Lattice gas on a chain with the infinite-range repulsion 1296/r⁴, altered at short range

Each site of an infinite chain holds at most one classical particle, and every pair at distance r costs V(r) = 1296/r⁴, except that V(1) = 113. Bound the least energy per site, E₀, over all configurations of density θ = 3/11, 6/11, 7/11 or 3/4.

Bounds, including those on the terms of a sum, are rounded outwards (lower ones down, upper ones up). Gaps come from the printed bounds.

Number the particles along the chain. The distance from one to its k-th successor is an integer with mean k/θ. If a potential U is convex, Jensen's inequality says that it costs least when that distance takes only the two nearest integers. Summing over k gives Hubbard's lower bound.

Here V = 113, 81, 16, 81/16, 2.0736, 1, … is not convex, as its second difference is −33 at r = 2. The greatest convex U below V differs from it in U(2) = 129/2.

Another bound treats distances below R exactly, by a linear program over the frequencies of R-site windows. The positive tail can be dropped, or kept as a convex potential by extending it linearly inwards. For R = 2 the extension is 146 at r = 1, which leaves −33 for the windows. Hubbard's bound on the convex part is then added to theirs.

At θ = 3/11, k = 1 to 3 cost at least (U(3) + 2U(4))/3 ≥ 8.7083, (2U(7) + U(8))/3 ≥ 0.4653 and U(11) ≥ 0.0885 per particle. Each further 3 in k adds 11 to the distances, and all those terms add at least 0.0540. The sum, times θ, gives E₀ ≥ 2.5407. Particles at ⌊k/θ⌋ repeat 10010001000 and have just these distances, at all of which U = V, so they are a ground state, and the same series, rounded up, gives E₀ ≤ 2.5408.

At θ = 6/11, k = 1 to 6 cost at least (U(1) + 5U(2))/6 ≥ 72.5833, (U(3) + 2U(4))/3 ≥ 8.7083, (U(5) + U(6))/2 = 1.5368, (2U(7) + U(8))/3 ≥ 0.4653, (5U(9) + U(10))/6 ≥ 0.1862 and U(11) ≥ 0.0885 per particle. Each further 6 in k adds 11 to the distances, and all those terms add at least 0.1386. The sum, times θ, gives E₀ ≥ 45.658. The most even pattern, 11010101010 repeated, has E ≤ 53.159. Repeating 11011001100 does better, with E ≤ 47.399. So Hubbard's bound leaves a gap of 3.7% of that energy. The table gives the lower bounds from windows, with their gaps.

R | tail dropped | tail kept
2 | 10.272 (78%) | 38.158 (19%)
6 | 46.678 (1.5%) | 47.388 (0.023%)
8 | 47.105 (0.62%) | 47.388 (0.023%)
10 | 47.238 (0.34%) | 47.397 (0.0042%)

So 47.397 ≤ E₀ ≤ 47.399.

At θ = 7/11, k = 1 to 7 cost at least (3U(1) + 4U(2))/7 ≥ 85.2857, (6U(3) + U(4))/7 = 14.4375, (2U(4) + 5U(5))/7 ≥ 2.9275, (5U(6) + 2U(7))/7 ≥ 0.8685, (U(7) + 6U(8))/7 ≥ 0.3483, (4U(9) + 3U(10))/7 ≥ 0.1684 and U(11) ≥ 0.0885 per particle. Each further 7 in k adds 11 to the distances, and all those terms add at least 0.1678. The sum, times θ, gives E₀ ≥ 66.367. The most even pattern, 11011011010 repeated, has E ≤ 72.368. Domains that repeat 1101101101101100 on 8/11 and 110 on 3/11 of the chain do better, with E ≤ 71.060. So Hubbard's bound leaves a gap of 6.6%.

R | tail dropped | tail kept
2 | 30.818 (57%) | 60.367 (15%)
6 | 69.906 (1.6%) | 71.042 (0.025%)
8 | 70.672 (0.55%) | 71.056 (0.0056%)
10 | 70.857 (0.29%) | 71.056 (0.0056%)

So 71.056 ≤ E₀ ≤ 71.060.

At θ = 3/4, k = 1 to 3 cost at least (2U(1) + U(2))/3 ≥ 96.833, (U(2) + 2U(3))/3 ≥ 32.166 and U(4) ≥ 5.062 per particle. Each further 3 in k adds 4 to the distances, and all those terms add at least 3.224. The sum, times θ, gives E₀ ≥ 102.96. The most even pattern, 1110 repeated, has E ≤ 111.22. No period of up to 18 sites does better. So Hubbard's bound leaves a gap of 7.4%.

R | tail dropped | tail kept
2 | 56.50 (49%) | 102.96 (7.4%)
6 | 109.83 (1.2%) | 111.21 (0.0090%)
8 | 110.60 (0.56%) | 111.21 (0.0090%)
10 | 110.93 (0.26%) | 111.21 (0.0090%)

So 111.21 ≤ E₀ ≤ 111.22, which meet to within rounding.

The linear programs took 0.6 s.